Weighted Anderson clusters for the spin-½ Heisenberg ladder with unequal legs

Each cell n ∈ ℤ has spins aₙ and bₙ of length ½ (ħ = 1), and

H = Σₙ [aₙ·aₙ₊₁ + 1.5 bₙ·bₙ₊₁ + 2 aₙ·bₙ].

Bound the ground-state energy per cell, e, by sharing each coupling among its copies in a finite cluster, equally and then optimally.

Gaps and percentage ranges come from the printed, rounded bounds, and the ranges are rounded outwards (lower ends down, upper ends up).

If the translates of K add up to H, then e is at least K's lowest level. All bounds are verified and rounded outwards. On the consecutive sites a₁, b₁, a₂, b₂ (written a₁…b₂), equal shares give

K = a₁·a₂ + (3/2) b₁·b₂ + a₁·b₁ + a₂·b₂.

For total spin 0, with a₁ + b₁ of length 0 or 1, the matrix is [[−3/2, −5√3/8], [−5√3/8, −3/4]]. The sectors of K begin at −(9 + 2√21)/8 ≈ −2.271 for total spin 0 (2 multiplets), −1.184 for 1 (3) and 1.125 for 2 (1). So e ≥ −2.271.

On b₁…b₃, equal shares give

K = a₂·a₃ + (3/4) (b₁·b₂ + b₂·b₃) + a₂·b₂ + a₃·b₃.

The sectors of K begin at −2.007 for total spin ½ (5 multiplets), −0.889 for 3/2 (4) and 1.125 for 5/2 (1). So e ≥ −2.007.

The lowest multiplet has ⟨b₁·b₂⟩ = −0.353 and ⟨b₂·b₃⟩ = −0.384; ⟨a₂·b₂⟩ = −0.46 and ⟨a₃·b₃⟩ = −0.53. To first order, moving part of a positive coupling to a copy with a higher mean raises the level. Optimizing and rounding gives

K = a₂·a₃ + 0.9 b₁·b₂ + 0.6 b₂·b₃ + 1.5 a₂·b₂ + 0.5 a₃·b₃.

The sectors of K begin at −1.986 for total spin ½, −1.186 for 3/2 and 1.125 for 5/2. So e ≥ −1.986. This cluster's −1.985 in the table below uses the shares before rounding.

Matrix-product states of bond dimension χ give e ≤ −1.643 (χ = 2), −1.824 (χ = 4), −1.8408 (χ = 8) and −1.8411 (χ = 16 to 48). For 12 of the 22 clusters tried, picked by their results, the table has the lower bound with equal shares, that level's total spin, and the bound with optimized shares. A gap is the distance to −1.8411 as a fraction of |e| ≈ 1.8411.

cluster | spins | states | equal shares | total spin | gap | optimized | gap | time
a₁…b₂ | 4 | 16 | −2.271 | 0 | 23% | −2.271 | 23% | 0.01 s
b₁…b₃ | 5 | 32 | −2.007 | ½ | 9.0% | −1.985 | 7.8% | 0.02 s
b₁…a₄ | 6 | 64 | −1.896 | 1 | 3.0% | −1.891 | 2.7% | 0.01 s
b₁…b₄ | 7 | 128 | −1.928 | ½ | 4.7% | −1.878 | 2.0% | 0.03 s
a₁…b₄ | 8 | 256 | −1.962 | 0 | 6.6% | −1.872 | 1.7% | 0.1 s
b₁…b₅ | 9 | 512 | −1.903 | ½ | 3.4% | −1.856 | 0.81% | 0.2 s
b₁…a₆ | 10 | 1024 | −1.863 | 1 | 1.2% | −1.8506 | 0.52% | 0.3 s
b₁…b₆ | 11 | 2048 | −1.889 | ½ | 2.6% | −1.8479 | 0.37% | 0.5 s
a₁…b₆ | 12 | 4096 | −1.913 | 0 | 3.9% | −1.8468 | 0.31% | 2 s
a₁…a₇ | 13 | 8192 | −1.882 | ½ | 2.2% | −1.8452 | 0.22% | 3 s
b₁…b₇ | 13 | 8192 | −1.880 | ½ | 2.1% | −1.8446 | 0.19% | 3 s
b₁…a₈ | 14 | 16384 | −1.854 | 1 | 0.70% | −1.8439 | 0.15% | 10 s

So −1.8439 ≤ e ≤ −1.8411. The lower bound comes from the row b₁…a₈, by a separate certificate that is not printed. Optimized, b₁…a₆ already beats the −1.854 of 14 spins with equal shares. On b₁…b₆ optimizing gains 0.0411. With the rest kept equal, reweighting aₙ·aₙ₊₁ alone recovers 2% of the unrounded gain; bₙ·bₙ₊₁ alone, 6%; aₙ·bₙ alone, 54% (separate gains need not add up).

On b₁…a₈, the rounded shares below, listed from left to right, prove e ≥ −1.8440. This cluster's −1.8439 in the table above uses the shares before rounding. At the optimum, some state of the lowest level gives all copies of a term one mean. The means are uncertified.

term | copies' means at equal shares | new shares | common mean at the optimum | trial state
aₙ·aₙ₊₁ | −0.29, −0.27, −0.27, −0.27, −0.28, −0.26 | 0.1, 0.24, 0.3, 0.24, 0.1, 0.02 | −0.270 | −0.267
bₙ·bₙ₊₁ | −0.37, −0.26, −0.27, −0.27, −0.26, −0.30 | 0.07, 0.2, 0.38, 0.42, 0.31, 0.12 | −0.272 | −0.267
aₙ·bₙ | −0.54, −0.57, −0.58, −0.58, −0.57, −0.59 | 0.1, 0.38, 0.62, 0.56, 0.32, 0.02 | −0.583 | −0.587

The classical energy is −1.125, so fluctuations deepen it by 63.6 to 64.0%. Linear spin-wave theory gives −1.6954, above [−1.8439, −1.8411].

With coupling J on aₙ·bₙ, the cluster b₁…b₃ has these rounded best shares. The upper bounds use χ ≤ 16.

J | equal-share bound | shares of bₙ·bₙ₊₁ | aₙ·bₙ | e ≥ | e ≤
0.5 | −1.528 | 0.75, 0.75 | 0.35, 0.15 | −1.527 | −1.177
1 | −1.621 | 0.75, 0.75 | 0.75, 0.25 | −1.615 | −1.338
3 | −2.579 | 1, 0.5 | 2.5, 0.5 | −2.549 | −2.476
4 | −3.237 | 1, 0.5 | 3.25, 0.75 | −3.206 | −3.165